A moment hierarchy for Ni₁₄ as a hexagonal trapezohedron

All 14 sites are Ni²⁺ (s = 1). H = Σ J Sᵢ·Sⱼ over 24 bonds (model values, cm⁻¹):
J = 12 on 1–2, 1–12, 2–3, 3–4, 4–5, 5–6, 6–7, 7–8, 8–9, 9–10, 10–11, 11–12
J = 8 on 1–13, 2–14, 3–13, 4–14, 5–13, 6–14, 7–13, 8–14, 9–13, 10–14, 11–13, 12–14
It has 4,782,969 states and 24 site symmetries. Enclose its ground-state energy E₀.

Bounds are rounded outwards (lower ones down, upper ones up). Gaps and percentages come from the printed bounds.

Luttinger–Tisza. As a matrix, J + diag(μ) ⪰ 0 for μ = 32 on {1…12} and 48 on {13,14}. Then H + ½Σ μSᵢ² is a sum of squares, and E₀ ≥ −½Σ μ s(s+1) = −½(12×32×2 + 2×48×2) ≥ −480.00. With s² instead, unentangled states have ⟨H⟩ ≥ −240.00.

Or split H into solvable pieces and their symmetry images, and add up the minima. S(A) sums the spins on the sites A:
  2 S₁₃·S(1,3,5,7,9,11) ≥ −2×1×(6 + 1) = −14; likewise S₁₄·S(2,4,6,8,10,12)
  6 S₁·S(2,12,13) ≥ −6×1×(3 + 1) = −24 [12 images]
Pairs in several pieces get their full J: 2×6 = 12 on 1–2; 6 + 2 = 8 on 1–13 (and pairs equivalent by symmetry). So E₀ ≥ −2×14 − 12×24 = −316. Luttinger–Tisza's optimum would make 6 S₁·S(2,12,13) ≈ −36, below its minimum.

Singlets on 1–12, 2–3, 4–5, 6–7, 8–9, 10–14, 11–13 give E₀ ≤ −5×24 − 2×16 = −152.

Matrix-product states of spin 0 keeping 10, 30, 100 and 300 multiplets (3 s) certify E₀ ≤ −297.23, −298.17, −298.18 and −298.18. From below, minimize ⟨H⟩ over moments that obey ⟨O†O⟩ ≥ 0 for O in a growing span of operators, and two commutator conditions that any ground state meets. Quadratics are Sᵢ·Sⱼ, Sᵢ×Sⱼ and the symmetric traceless tensors SᵢᵃSⱼᵇ (also with i = j). Gaps are relative to the best trial energy, −298.18:
  the identity and the 14 spins, which is Luttinger–Tisza with the best μ (9 moments, <0.1 s): E₀ ≥ −480.00, gap 61%
  + quadratics on the 24 bonds (74 moments, <0.1 s): E₀ ≥ −304.79, gap 2.2%
  + quadratics on 66 pairs within distance 2 (219 moments, 0.2 s): E₀ ≥ −300.03, gap 0.62%
  + quadratics on all 91 pairs (231 moments, 0.2 s): no gain at this precision
  + ⟨[H, Sᵢ·Sⱼ×Sₖ]⟩ = 0 (231 moments, 0.2 s): E₀ ≥ −299.88, gap 0.57%
  + ⟨[O†, [H, O]]⟩ ≥ 0 (231 moments, 0.7 s): E₀ ≥ −299.40, gap 0.41%
  + Sᵢ(Sⱼ·Sₖ) and Sᵢ·Sⱼ×Sₖ on connected sites (1288 moments, 4 s): E₀ ≥ −298.38, gap 0.067%
So −21.313 ≤ E₀/14 ≤ −21.298. Entanglement gains at least −240 + 298.18 = 58.18 cm⁻¹, and the enclosure's width, 0.2, is 0.34% of that.

The quadratics gain 179.97 in reaching −300.03. That bound falls to −311.42 (6% of the gain lost) without Sᵢ·Sⱼ, falls to −360.64 (34% of the gain lost) without Sᵢ×Sⱼ and barely changes without the tensors.

Uncertified mean ⟨Sᵢ·Sⱼ⟩ in the last relaxation (trial state in brackets), for 78 of the 91 pairs:
  distance 1: −1.342 (−1.341) on 12 pairs like 1–2, −1.095 (−1.095) on 12 pairs like 1–13
  distance 2: 0.906 (0.907) on 12 pairs like 1–3, 0.800 (0.805) on 12 pairs like 1–5, 0.786 (0.791) on 6 pairs like 1–7, 0.917 (0.918) on 12 pairs like 1–14
  distance 3: −0.858 (−0.862) on 12 pairs like 1–4
The pieces' gap of 6.0% arises as the trial state's unrounded correlations give 2 S₁₃·S(1,3,5,7,9,11) ≈ −13.14 against −14 and 6 S₁·S(2,12,13) ≈ −22.7 against −24.

With ⟨H⟩ at most the trial energy, quadratics and commutators certify that in any ground state ⟨Sᵢ·Sⱼ⟩, averaged over the 12 pairs like 1–13, is in [−1.107, −1.071], below the unentangled limit −1. Likewise S(S+1) ≤ 0.6, so the total spin is 0. As no loop is frustrated, Lieb–Mattis agrees.